Flux 0 or π in the spinless t–V model on a chain with four-rings and four sites per cell

Spinless fermions move on an infinite one-dimensional lattice with sites A, B, C and D in each cell. Each cell's bonds, with the far end's cell offset in brackets, are of four types:
  α: A–B, C–D
  β: A–C
  γ: B–D
  δ: D–B(1)
Coordination numbers are 2 for A and C, and 3 for B and D.

  H = Σ_bonds [−t T_ij + V n_i n_j],

with T_ij = c†_i c_j + h.c. and n_i = c†_i c_i. Here t = 1 and V = 6. In a second model t has the opposite sign on A–C, in every cell. Which has the lower ground-state energy per site e, at n = 1/8, 1/4, 1/2, 5/8 and 3/4 fermions per site?

Bounds are rounded outwards (lower ones down, upper ones up), and a tiny safety margin can shift even round values. Gaps come from the printed numbers.

Only the product of signs around a ring matters. The mean diagonal element of the k-th power of the matrix −t_ij sums closed walks of k steps. For k = 2 to 6 it is 2.5, 0, 12.5, 0 and 70 in the first model, and 2.5, 0, 8.5, 0 and 34 in the second, so rings of four sites tell them apart.

Lower bounds come from Anderson's argument. In a symmetry-averaged state equivalent terms have equal means, so one cell of H − μ Σ n_i has the same mean as any cluster operator h with the same total coefficient for each type of term. That mean is at least the lowest level of h over all particle numbers. The equivalent sites are A ~ C and B ~ D. In the second model the symmetries may change signs of c, so within a type a hopping on a reversed bond counts with a minus sign. The coefficients are optimized on the sites D0 A1 B1 C1 D1 B2, and then on A0 B0 C0 D0 A1 B1 C1 D1 A2 B2 C2 D2 B3, in 3 s a point. Sites are named by position, so B1 is site B of cell 1. Upper bounds are from matrix-product states of bond dimension up to 56. The gap between the two is given relative to the energy that the upper bound gains over uncorrelated sites, filled at random.

For the first model at n = 1/2, with sites numbered from 1 as listed, the coefficients on six sites, at μ = 5.9, round to
  h = −2(T_23 + T_45)/2 − T_24 − T_35 − (T_13 + T_56)/2 + 12(n_2 n_3 + n_4 n_5)/2 + 6 n_2 n_4 + 6 n_3 n_5 + 6(n_1 n_3 + n_5 n_6)/2 − 11.8(n_2 + n_4)/2 − 0.03(n_1 + n_6)/2 − 11.77(n_3 + n_5)/2.
With 0, 1, 2, … fermions the lowest levels are about 0.00, −7.91, −12.434, −12.437, −9.62, −4.05, 6.40. The proved minimum gives e ≥ [−12.4369 + 5.9 × 2]/4 ≥ −0.1593.

For the second, the coefficients on six sites, at μ = 6.79, round to
  h = −2(T_23 + T_45)/2 + T_24 − T_35 − (T_13 + T_56)/2 + 12(n_2 n_3 + n_4 n_5)/2 + 6 n_2 n_4 + 6 n_3 n_5 + 6(n_1 n_3 + n_5 n_6)/2 − 13.58(n_2 + n_4)/2 − 0.89(n_1 + n_6)/2 − 12.69(n_3 + n_5)/2.
The levels are about 0.00, −8.15, −14.301, −14.300, −12.34, −7.03, 2.84. The proved minimum gives e ≥ [−14.3012 + 6.79 × 2]/4 = −0.1803. A separate certificate, not shown, has less rounded coefficients, and its own minimum over all particle numbers gives −0.1800.

The table's other lower bounds, including all those on 13 sites, come from separate certificates that are not shown. Unless stated otherwise, what follows uses the better lower bound in each row.
n | model | lower bound, 6 sites | lower bound, 13 sites | upper bound | uncorrelated sites | gap
1/8 | first | −0.3273 | −0.3075 | −0.3017 | 0.1172 | 1.4%
1/8 | second | −0.2879 | −0.2658 | −0.2592 | 0.1172 | 1.8%
1/4 | first | −0.4934 | −0.4866 | −0.4854 | 0.4688 | 0.13%
1/4 | second | −0.4205 | −0.3933 | −0.3857 | 0.4688 | 0.89%
1/2 | first | −0.1593 | −0.1391 | −0.1386 | 1.8750 | 0.025%
1/2 | second | −0.1800 | −0.1501 | −0.1480 | 1.8750 | 0.10%
5/8 | first | 1.2989 | 1.3457 | 1.3585 | 2.9297 | 0.81%
5/8 | second | 1.2960 | 1.3491 | 1.3615 | 2.9297 | 0.79%
3/4 | first | 2.8100 | 2.8616 | 2.8729 | 4.2188 | 0.84%
3/4 | second | 2.8157 | 2.8679 | 2.8775 | 4.2188 | 0.72%

The second energy minus the first lies, at
  n = 1/8: between −0.2658 + 0.3017 = 0.0359 and −0.2592 + 0.3075 = 0.0483, so the first model is lower.
  n = 1/4: between −0.3933 + 0.4854 = 0.0921 and −0.3857 + 0.4866 = 0.1009, so the first model is lower.
  n = 1/2: between −0.1501 + 0.1386 = −0.0115 and −0.1480 + 0.1391 = −0.0089, so the second model is lower.
  n = 5/8: between 1.3491 − 1.3585 = −0.0094 and 1.3615 − 1.3457 = 0.0158, so these bounds do not decide. The trial energies differ by 0.003.
  n = 3/4: between 2.8679 − 2.8729 = −0.005 and 2.8775 − 2.8616 = 0.0159, so these bounds do not decide. The trial energies differ by 0.0046.
The 6-site bounds already decide n = 1/8 and 1/4. By continuity the two energies cross between n = 1/4 and 1/2.